Moment hierarchy for the mixed-spin (1, 1/2) Heisenberg model on a 1/3-depleted triangular lattice, J = (1, 1, 1)

Spins 1 (A sites) and 1/2 (B and C sites) sit on an infinite triangular lattice with 1/3 of its sites removed. Its 2D cell has four sites (A1, A2, B, C), and B(−1,0) is B shifted by (−1,0) cells. Each cell's seven bonds form three symmetry classes:
class 1, J₁ = 1: A1–B, A1–B(−1,0), A2–B, A2–B(−1,0) (making one-dimensional strands)
class 2, J₂ = 1: A1–C(0,−1), A2–C (making three-site paths)
class 3, J₃ = 1: A1–A2 (making dimers)
H = Σ J Sᵢ·Sⱼ counts each bond once, with ħ = 1. Bound the ground-state energy per site, e.

Bounds and proved ranges are rounded outwards (lower ends down, upper ends up), and a tiny safety margin can shift even round values. Gaps and percentages come from the printed numbers.

Let c₁, c₂, c₃ be the means of ⟨S·S⟩ over each class. Then e = c₁ + 0.5 c₂ + 0.25 c₃. Squares give a first bound. Their four-spin terms cancel by S×S = iS, and an unbonded pair is given its extreme S·S.
Let S be A1's spin, and L₁ the sum over B, B(−1,0), L₂ the spin of C(0,−1) and L₃ the spin of A2. For U = −2.2 S − L₁ − 0.8 L₂ − 0.9 L₃ + iS×(L₁ + 0.8 L₂ + 0.9 L₃) and V = 2.2 + S·(L₁ + 0.8 L₂ + 0.9 L₃),
  0 ≤ U†·U + V² = 14.52 + 10.2 S·L₁ + 8.64 S·L₂ + 9.45 S·L₃ + 3L₁² + 4.8 L₁·L₂ + 5.4 L₁·L₃ + 1.92 L₂² + 4.32 L₂·L₃ + 2.43 L₃².
On average S·L₁ = 2c₁, S·L₂ = c₂, S·L₃ = c₃, L₁² ≤ 2, L₁·L₂ ≤ 0.5, L₁·L₃ = 2c₁, L₂² = 0.75, L₂·L₃ ≤ 0.5 and L₃² = 2, so 31.2 c₁ + 8.64 c₂ + 9.45 c₃ ≥ −31.38.
Let S be B's spin, and L₁ the sum over A1, A1(1,0), A2, A2(1,0). For U = −4.2 S − 0.5 L₁ + iS×L₁ and V = 2.1 + S·L₁,
  0 ≤ U†·U + V² = 17.64 + 14.8 S·L₁ + L₁².
On average S·L₁ = 4c₁ and L₁² ≤ 16 + 4c₃, so 59.2 c₁ + 4c₃ ≥ −33.64.
Let S be C's spin, and L₂ the sum over A1(0,1), A2. For U = −3S − 0.5 L₂ + iS×L₂ and V = 1.5 + S·L₂,
  0 ≤ U†·U + V² = 9 + 10S·L₂ + L₂².
On average S·L₂ = 2c₂ and L₂² ≤ 6, so 20c₂ ≥ −15.
Multiplying by 0.02485, 0.003796 and 0.01427 and adding gives e ≥ −1.12155 + R, with the remainder R = −0.00005 c₁ − 0.00011 c₂ − 0.00002 c₃ (rounded away from zero). Since c₁ ≤ 1/2, c₂ ≤ 1/2 and c₃ ≤ 1, R ≥ −0.0001. So e ≥ −1.1217.

Any state bounds e from above. These repeat a unit along the given cell vectors, perhaps with commuting or disjoint gates on top, so that interval arithmetic can evaluate them on the infinite lattice.
optimized unit | repeated by | e ≤
eight unentangled spins | (1,1) (1,−1) | −0.625 + 10⁻⁶
eight spins with 14 commuting gates exp(−iθSᶻSᶻ), one a bond, in local axes | (1,1) (1,−1) | −0.8217
two 12-site clusters | (3,0) (0,2) | −0.8215
one 8-site cluster joined by one 3-site and one 2-site gate | (1,1) (1,−1) | −0.8683

The matrix ⟨P†Q⟩ over any list of operators is positive semidefinite in every state. A ground state averaged over symmetries keeps its energy, so entries can be equated under translations and 4 point operations, and many vanish or coincide by spin symmetries and time reversal. Optimizing over the remaining entries, or moments, is a semidefinite program, whose dual certificate is verified in interval arithmetic. Lists are centred on A1, B and C, with 1 included, and reach is the sum of an operator's sites' distances from the centre, in bonds. For example, with A1, B, C(0,−1) as sites 0 to 2, the matrix's real part, summed over components, includes
P \ Q | S₀ | S₁ | S₂ | iS₀×S₁ | iS₀×S₂
S₀ | 2 | c₁ | c₂ | −c₁ | −c₂
S₁ | c₁ | 3/4 | ⟨S₁·S₂⟩ | c₁ | 0
S₂ | c₂ | ⟨S₁·S₂⟩ | 3/4 | 0 | c₂
iS₀×S₁ | −c₁ | c₁ | 0 | 1 − (1/2)c₁ | 2⟨S₁·S₂⟩ − Re⟨(S₀·S₁)(S₀·S₂)⟩
iS₀×S₂ | −c₂ | 0 | c₂ | 2⟨S₁·S₂⟩ − Re⟨(S₀·S₁)(S₀·S₂)⟩ | 1 − (1/2)c₂

rung | operators added (how many at each centre) | moments | e ≥ | relative gap to −0.8683 | uncertified c₁, c₂, c₃ | seconds
1 | Sᵢ to reach 1 (5+5+3) | 9 | −1.4874 | 71% | −0.75, −1.22, −0.50 | <0.1
2 | Sᵢ to reach 4 (35+35+31) | 90 | −1.4874 | 71% | −0.75, −1.22, −0.50 | <0.1
3 | Sᵢ·Sⱼ on bonds to reach 6 (28+24+26) | 190 | −1.1169 | 29% | −0.31, −0.84, −1.53 | 0.1
4 | Sᵢ×Sⱼ on bonds to reach 6 (28+24+26) | 379 | −0.9892 | 14% | −0.33, −0.73, −1.16 | 0.3
5 | rank-2 SᵢSⱼ on bonds to reach 6 (28+24+26) | 379 | −0.9892 | 14% | −0.33, −0.73, −1.16 | 0.4
6 | products of spins two steps apart to reach 3 (48+42+21) | 810 | −0.9779 | 13% | −0.33, −0.71, −1.18 | 1
7 | three-spin products to reach 3 (52+56+28) | 1272 | −0.9544 | 9.9% | −0.33, −0.71, −1.07 | 2
8 | Sᵢ·Sⱼ on bonds to reach 9 (74+72+62); Sᵢ×Sⱼ on bonds to reach 10 (76+78+74); rank-2 SᵢSⱼ on bonds to reach 9 (74+72+62); products of spins two steps apart to reach 6 (171+150+141); three-spin products to reach 5 (84+96+52) | 4483 | −0.9471 | 9.1% | −0.33, −0.71, −1.05 | 44
Rank 2 is the symmetric traceless part of the tensor product, and pairs two steps apart get all three products. Three-spin products live on connected triples, as Sᵢ(Sⱼ·Sₖ) and Sᵢ·(Sⱼ×Sₖ). The levels of a two-arm star require 2c₂ ≥ −1.5, but rungs 1, 2 and 3 have −2.44, −2.44 and −1.68. Rung 4 has −1.46.

Starting from rung 7's −0.9544, each group of operators is either dropped or extended by one shell, and the extensions' gains were used to choose rung 8:
operators | e ≥ if dropped | next reach (how many) | moments | e ≥ if extended
Sᵢ | −0.9674 | 5 (51+51+49) | 1534 | −0.9543
Sᵢ·Sⱼ on bonds | −0.9564 | 7 (44+44+44) | 1407 | −0.9535
Sᵢ×Sⱼ on bonds | −0.9734 | 7 (44+44+44) | 1541 | −0.9513
rank-2 SᵢSⱼ on bonds | −0.9544 | 7 (44+44+44) | 1676 | −0.9544
products of spins two steps apart | −0.9580 | 4 (78+90+57) | 1715 | −0.9528
three-spin products | −0.9779 | 4 (76+80+28) | 1571 | −0.9529
Dropping three-spin products costs most, 0.0235 or 27% of that rung's gap. Of the extensions that were run, that of Sᵢ×Sⱼ on bonds gains most, 0.0031 or 3.6% of that rung's gap. Adding Sᵢ·Sⱼ on bonds gained 0.3705 at first, but only 0.002 of that is lost by dropping them now.

Rung 8 raises the −1.1217 worked out above to −0.9471, with a separate certificate that isn't printed. So −0.9471 ≤ e ≤ −0.8683, which is 0.2433 to 0.3221 below the unentangled state's −0.625. Diagonalizing 12 sites with periods (2,−1) (1,1) gives an uncertified −0.9333. Minimizing and maximizing a mean under rung 7 and e ≤ −0.8683 bounds it too.
symmetry-averaged mean | rung 8, uncertified | best trial state | proved range
c₁ | −0.330 | −0.291 | −0.497 to −0.119
c₂ | −0.707 | −0.654 | −0.751 to −0.474
c₃ | −1.054 | −1.000 | −1.635 to −0.025
S·S on A1–A1(1,0) (2 steps) | 0.153 | not run | −0.912 to 0.969
S·S on A1–C (2 steps) | 0.267 | not run | −0.227 to 0.489
S·S on A1–C(1,−1) (3 steps) | −0.077 | not run | ≥ −0.671
S·S on A1–B(1,0) (3 steps) | −0.149 | not run | not run
S·S on A1–A2(1,−1) (4 steps) | 0.138 | not run | not run

At other values of J₂, rung 7 and a state with commuting gates, its repeating unit and angles chosen afresh for each row, give these bounds, beside the rung's uncertified means:
J₂ | e ≥ | e ≤ | relative gap | c₁ | c₂ | c₃ | S·S on A1–A1(1,0)
0.25 | −0.6967 | −0.5901 | 18% | −0.32 | −0.62 | −1.20 | 0.14
0.5 | −0.7789 | −0.6621 | 18% | −0.33 | −0.68 | −1.13 | 0.15
0.75 | −0.8658 | −0.7401 | 17% | −0.33 | −0.70 | −1.10 | 0.15
1.25 | −1.0439 | −0.9055 | 15% | −0.33 | −0.72 | −1.06 | 0.15
1.5 | −1.1340 | −0.9908 | 14% | −0.33 | −0.72 | −1.04 | 0.15
2 | −1.3156 | −1.1647 | 13% | −0.33 | −0.73 | −1.02 | 0.15